Spin conditions in density-matrix bounds: MnP, (10e, 9o)

The bond length is set to 2.08 Å. H is the Coulomb Hamiltonian of 10 electrons in the 9 natural orbitals of a CASSCF/cc-pVDZ solution, averaged equally over ⁵B₂ and ³A₂, with 15 inner orbitals (9 a₁, 3 b₁, 3 b₂) kept full. This finite model is defined by its integrals in double precision, and its lower bounds say nothing about the continuum.

Orbitals (C2v labels; main atomic weights):
1 (a₁): σ; P 3p 68%, Mn 4s 23%
2 (b₁): π; P 3p 72%, Mn 3d 25%
3 (b₂): π; Mn 3d 54%, P 3p 45%
4 (a₁): σ on Mn; Mn 3d 68%, Mn 4s 31%
5 (a₁), 6 (a₂): Mn 3dδ
7 (b₁): π*; Mn 3d 74%, P 3p 24%
8 (b₂): π*; P 3p 53%, Mn 3d 45%
9 (a₁): σ*; Mn 4s 40%, P 3p 29%

The determinant Φ with occupations |222111100⟩ and unpaired spins up lies at −1490.2983 hartree. E is H's lowest quintet eigenvalue, in millihartree (mEh) from there, and −E will be called the correlation energy. How much does each way of imposing the spin tighten the lower bound, and can the bounds order the quintet and the triplet of this H?

Energy bounds are rounded outwards (lower ones down, upper ones up). The gaps and percentages that follow come from the printed numbers.

⟨H⟩ is linear in the one- and two-electron density matrices (the moments), so its minimum under conditions that every state obeys is a lower bound, here certified in interval arithmetic. The minimizing moments are called the optimum. With annihilators a, occupations n = a†a and their total N, ⟨B†B⟩ ≥ 0 for any linear combination B of monomials aa (D), a†a† (Q) or a†a (G). For aaa (T1) or a†aa (T2), the three-electron terms cancel in ⟨B†B + BB†⟩ ≥ 0. T2′ is ⟨B†B + CC†⟩ ≥ 0, where C is of type a†aa and B adds single annihilators to it.

Full CI (670 ⁵B₂ functions) gives a state Ψ with the leading weights |222111100⟩ 0.423, |221111110⟩ 0.178, |220111120⟩ 0.092, |122111101⟩ 0.073, |121111111⟩ 0.049, |120111121⟩ 0.023 and occupations 1.710, 1.929, 1.424, 0.983, 1.000, 1.000, 1.069, 0.576, 0.309. With such a weight, Φ may lie well above the Hartree–Fock determinant, which would make relative gaps look smaller. Another quintet lies only about 8.8 mEh higher, so an optimum may resemble a mixture of states more than Ψ. Ψ proves E ≤ −248.504 and is numerically exact, so a lower bound's gap to that is its own slack. The lowest singlet (¹A₁, led by |222202000⟩ 0.261, |222220000⟩ 0.261) is at most −137.3, the lowest triplet (³A₂, led by |222211000⟩ 0.221, |212211100⟩ 0.147) is at most −237.237, the lowest septet (⁷B₂, led by |221111110⟩ 0.647, |121111111⟩ 0.124) is at most −224.9 and the lowest nonet (⁹A₂, led by |211111111⟩ 0.925, |111111112⟩ 0.063) is at most −209.5.

With only ⟨X(N − 10)⟩ = 0, for X = 1 or a†a, every spin is admitted. ⟨X(S_z − 2)⟩ = 0 admits every S ≥ 2. ⟨S²⟩ = 6 on spin-averaged moments admits mixtures, such as 3/5 triplet and 2/5 septet (3/5×2 + 2/5×12 = 6). Those trial states give 3/5×(−237.237) + 2/5×(−224.9) ≈ −232.3, which is above E, so this mixture does no harm. One can also fix ⟨S²⟩ together with any S_z of the quintet. In the top component, S_z = 2, which is Ψ's and has 7 ↑ and 3 ↓ electrons, ⟨S₋S₊⟩ = 6 − 2×3 = 0, so ⟨XS₊⟩ = 0 as well.

Lower bounds on E, with gaps over the correlation energy (– was not run):
imposed | moments | DQG | DQG+T1 | DQG+T1+T2′ | seconds | ⟨S²⟩ at DQG
no spin | 498 | −293.4 (18%) | −275.5 (11%) | −257.34 (3.6%) | 0.1/0.4/3.1 | 4.06
S², averaged | 498 | −291.5 (17%) | −272.5 (9.7%) | −257.34 (3.6%) | 0.1/0.4/2.9 | 6.00
S_z = 2 alone | 1,279 | −270.5 (8.9%) | −258.39 (4.0%) | – | 1.2/2.3 | 7.48
S², S_z = 0 | 1,279 | −291.4 (17%) | −272.0 (9.5%) | – | 1.2/2.0 | 6.00
S², S_z = 1 | 1,279 | −287.6 (16%) | −269.2 (8.3%) | – | 1.2/2.2 | 6.00
S², S_z = 2, S₊ | 1,279 | −264.79 (6.6%) | −257.16 (3.5%) | −250.435 (0.78%) | 1.3/2.4/19 | 6.00

The top component closes 62% of the averaged DQG gap.

With S_z = 2 alone, the DQG optimum breaks ⟨XS₊⟩ = 0 for X = a†₄↓a₄↑.
term of XS₊ | Ψ | that optimum
a†₁↑a†₄↓a₄↑a₁↓ | −0.041 | −0.030
a†₂↑a†₄↓a₄↑a₂↓ | 0.002 | −0.011
a†₃↑a†₄↓a₄↑a₃↓ | −0.042 | −0.012
n₄↓ − n₄↑n₄↓ | 0.033 | 0.091
a†₄↓a†₅↑a₅↓a₄↑ | 0.029 | 0.080
a†₄↓a†₆↑a₆↓a₄↑ | 0.029 | 0.079
a†₄↓a†₇↑a₇↓a₄↑ | 0.023 | 0.069
a†₄↓a†₈↑a₈↓a₄↑ | −0.031 | 0.032
a†₄↓a†₉↑a₉↓a₄↑ | −0.004 | 0.012
sum | −0.002 (0 before rounding) | 0.310

Even in the top component, the DQG optimum violates T1, for example on orbitals 3 [π] and 8 [π*]. For B = a₈↓a₈↑a₃↓ (braces are anticommutators), {B†, B} = n₃↓n₈↑n₈↓ + (1−n₃↓)(1−n₈↑)(1−n₈↓) = 1 − n₃↓ − n₈↑ − n₈↓ + n₃↓n₈↑ + n₃↓n₈↓ + n₈↑n₈↓ has the mean 0.001 in Ψ, but −0.021 in that optimum. Alone, this inequality gives E ≥ −264.58, closing 1.3% of the gap.

There too, the DQG optimum violates T2, for example on orbitals 2 [π], 6 [Mn 3dδ] and 7 [π*]. Take B₁ = a†₆↓a₇↓a₂↓ and B₂ = a†₆↑a₇↑a₂↓.
rounded mean of | Ψ | DQG
{B₁†, B₁} = n₂↓(1−n₆↓)n₇↓ + (1−n₂↓)n₆↓(1−n₇↓) = n₆↓ − n₂↓n₆↓ + n₂↓n₇↓ − n₆↓n₇↓ | 0.024 | 0.019
{B₂†, B₂} = n₂↓(1−n₆↑)n₇↑ + (1−n₂↓)n₆↑(1−n₇↑) | 0.028 | 0.009
{B₁†, B₂} = −[n₂↓ + (1−n₂↓)]a†₆↑a†₇↓a₇↑a₆↓ = −a†₆↑a†₇↓a₇↑a₆↓ | −0.024 | −0.020
In the last column the cross term's size exceeds the Cauchy–Schwarz limit √(0.019×0.009) = 0.013. For B = B₁ + B₂, ⟨B†B + BB†⟩ = 0.019 + 0.009 − 2×0.020 = −0.012, against 0.004 in Ψ. Alone, this 2×2 block gains next to nothing.

With averaged moments, the DQG optimum violates T1, for example on orbitals 3 [π] and 8 [π*]. For B = a₈↓a₈↑a₃↑, {B†, B} = n₃↑n₈↑n₈↓ + (1−n₃↑)(1−n₈↑)(1−n₈↓) = 1 − n₃↑ − n₈↑ − n₈↓ + n₃↑n₈↑ + n₃↑n₈↓ + n₈↑n₈↓ has the mean 0.001 in the averaged Ψ, but −0.067 in that optimum.

The triplet is bounded with averaged moments and ⟨S²⟩ = 2. With the top component's bounds and the two trial energies, that encloses its height above the quintet.
conditions | triplet ≥ | at least | at most
DQG | −288.8 | −288.8 − (−248.504) = −40.296 | −237.237 − (−264.79) = 27.553
DQG+T1 | −270.7 | −270.7 − (−248.504) = −22.196 | −237.237 − (−257.16) = 19.923
DQG+T1+T2′ | −244.76 | −244.76 − (−248.504) = 3.744 | −237.237 − (−250.435) = 13.198
DQG+T1+T2′ proves that the quintet is the lower of the two in these orbitals, and the last rung pins the splitting to a width of 9.454, or 84% of the trial energies' difference.